An organic radical with 21 nuclei, in a field

An electron spin 1/2 has H = 200 Sᶻ + Σ A S·I (model values, MHz) with 1 × ¹³C (I = 1/2, A = 60), 2 × ¹H (I = 1/2, A = 50), 9 × ¹H (I = 1/2, A = 5), 2 × ¹H (I = 1/2, A = 4), 1 × ¹H (I = 1/2, A = −6) and 6 × ¹H (I = 1/2, A = −20). Bound the lowest energy E at M = Sᶻ + Σ Iᶻ = −7, 0 and 8.

Bounds are rounded outwards (lower ones down, upper ones up), and the pieces' minima and the coefficients in Hψ/ψ are rounded down. Gains and percentages come from the printed bounds.

A star of bonds has no sign problem, so by Perron–Frobenius each group's total spin K is maximal in the lowest state, K = (1/2, 1, 9/2, 1, 1/2, 3). Give each a piece A S·K + βSᶻ − μm, with m = Sᶻ + Kᶻ. These sum to H − μM if Σβ = 200 + 5μ, and then E ≥ μM + the sum of their minima. Their lower Breit–Rabi levels are −A/4 − μm − ½√(A²(K+½)² + 2Aβm + β²), or AK/2 ± β/2 − μm in the stretched states m = ±(K+½). With μ = 0, β = (99, 90, 4, 7, 0, 0) gives E ≥ −72.882 − 80.000 − 15.401 − 6.316 − 1.500 − 30.000 = −206.099 at every M.

Barta's bound is E ≥ min Hψ/ψ for any ψ > 0, with the off-diagonal elements made negative. View a group as 2K qubits with n up, and take ψ = Π zⁿ. To the diagonal energy, flip-flops add −Σ|A|z(2K − n)/2 with the electron up, and −Σ|A|n/(2z) with it down.

M = −7. The basis state Sᶻ = −1/2, Kᶻ = (1/2, 1, −7/2, −1, −1/2, −3) gives E ≤ −(200 + 60×1/2 + 50×1 − 5×7/2 − 4×1 + 6×1/2 + 20×3)/2 = −160.75. With μ = −5 the minima are:
  A = 60, β = 87.1, at m = 0: −15 − ½√(60² + 87.1²) ≥ −67.883
  A = 50, β = 78.1, at m = 1/2: −12.5 + 2.5 − ½√(75² + 3905 + 78.1²) ≥ −72.510
  A = 5, β = 40, at m = −5 (stretched): 11.25 − 20 − 25 ≥ −33.750
  A = 4, β = 1.7, at m = −3/2 (stretched): 2 − 0.85 − 7.5 ≥ −6.350
  A = −6, β = −6.9, at m = 0: 1.5 − ½√(6² + 6.9²) ≥ −3.072
  A = −20, β = −25, at m = −7/2 (stretched): −30 + 12.5 − 17.5 ≥ −35.000
So E ≥ −67.883 − 72.510 − 33.750 − 6.350 − 3.072 − 35.000 + 35 = −183.565. With z = (2.57, 2.57, 0.728, 0.509, 0.336, 0.628), Hψ/ψ is at least:
  electron up, Σn = 3: −184.454 + 107.1n₁ + 89.25n₂ + 4.32n₃ + 3.018n₄ − 1.992n₅ − 3.72n₆, least at (0, 0, 0, 0, 0, 3): −195.614
  electron down, Σn = 4: −78.25 − 41.674n₁ − 34.728n₂ − 5.935n₃ − 5.93n₄ − 5.929n₅ − 5.924n₆, least at (1, 2, 1, 0, 0, 0): −195.315
So E ≥ −195.614 by Barta. Diagonalizing 115 states certifies [−168.7023, −168.7022], with ⟨Kᶻ⟩ ≈ (0.48, 0.97, −3.52, −0.98, −0.50, −2.98).

M = 0. The basis state Sᶻ = −1/2, Kᶻ = (1/2, 1, 7/2, −1, −1/2, −3) gives E ≤ −(200 + 60×1/2 + 50×1 + 5×7/2 − 4×1 + 6×1/2 + 20×3)/2 = −178.25. With μ = −1.7 the minima are:
  A = 60, β = 87.5, at m = 0: −15 − ½√(60² + 87.5²) ≥ −68.048
  A = 50, β = 77.5, at m = 1/2: −12.5 + 0.85 − ½√(75² + 3875 + 77.5²) ≥ −73.913
  A = 5, β = 30.4, at m = 1: −1.25 + 1.7 − ½√(25² + 304 + 30.4²) ≥ −21.075
  A = 4, β = 9.3, at m = 1/2: −1 + 0.85 − ½√(6² + 37.2 + 9.3²) ≥ −6.469
  A = −6, β = −2.8, at m = 0: 1.5 − ½√(6² + 2.8²) ≥ −1.811
  A = −20, β = −10.4, at m = −7/2 (stretched): −30 + 5.2 − 5.95 ≥ −30.750
So E ≥ −68.048 − 73.913 − 21.075 − 6.469 − 1.811 − 30.750 = −202.066. With z = (2.4, 2.4, 2.4, 1.3, 1, 1), Hψ/ψ is at least:
  electron up, Σn = 10: −235.95 + 102n₁ + 85n₂ + 8.5n₃ + 4.6n₄, least at (0, 0, 1, 2, 1, 6): −218.25
  electron down, Σn = 11: −78.25 − 42.5n₁ − 35.417n₂ − 3.542n₃ − 3.539n₄, least at (1, 2, 8, 0, 0, 0): −219.92
So E ≥ −219.92 by Barta. Diagonalizing 490 states certifies [−185.462, −185.461], with ⟨Kᶻ⟩ ≈ (0.48, 0.98, 3.35, −0.86, −0.50, −2.98).

M = 8. The basis state Sᶻ = −1/2, Kᶻ = (1/2, 1, 9/2, 1, 1/2, 1) gives E ≤ −(200 + 60×1/2 + 50×1 + 5×9/2 + 4×1 − 6×1/2 − 20×1)/2 = −141.75. With μ = 9.6 the minima are:
  A = 60, β = 73, at m = 0: −15 − ½√(60² + 73²) ≥ −62.247
  A = 50, β = 61, at m = 1/2: −12.5 − 4.8 − ½√(75² + 3050 + 61²) ≥ −72.969
  A = 5, β = −2, at m = 4: −1.25 − 38.4 − ½√(25² − 80 + 2²) ≥ −51.366
  A = 4, β = 5, at m = 1/2: −1 − 4.8 − ½√(6² + 20 + 5²) ≥ −10.300
  A = −6, β = 12, at m = 0: 1.5 − ½√(6² + 12²) ≥ −5.209
  A = −20, β = 99, at m = 3/2: 5 − 14.4 − ½√(70² − 5940 + 99²) ≥ −56.201
So E ≥ −62.247 − 72.969 − 51.366 − 10.300 − 5.209 − 56.201 + 76.8 = −181.492. With z = (2.58, 2.8, 37, 46.5, 32.7, 10.5), Hψ/ψ is at least:
  electron up, Σn = 18: −1885.75 + 107.4n₁ + 95n₂ + 95n₃ + 95n₄ + 95.1n₅ + 95n₆, least at (0, 2, 9, 2, 0, 5): −175.75
  electron down, Σn = 19: −78.25 − 41.628n₁ − 33.929n₂ − 2.568n₃ − 2.044n₄ + 2.908n₅ + 9.047n₆, least at (1, 2, 9, 2, 1, 4): −175.84
So E ≥ −175.84 by Barta. Diagonalizing 61 states certifies [−154.8922, −154.8921], with ⟨Kᶻ⟩ ≈ (0.48, 0.96, 4.49, 1.00, 0.50, 1.03).

Each bound's distance from the upper end of E's enclosure, relative to that end's gain below the basis state. The last two bounds optimize a log ψ that is quadratic in the n's:
M | gain | pieces | Barta | quadratic, lower | quadratic, upper
−7 | 7.9522 | 187% | 338% | −170.14 (18%) | −168.6944 (0.098%)
0 | 7.211 | 230% | 478% | −187.29 (25%) | −185.444 (0.24%)
8 | 13.1421 | 202% | 159% | −156.12 (9.3%) | −154.8825 (0.073%)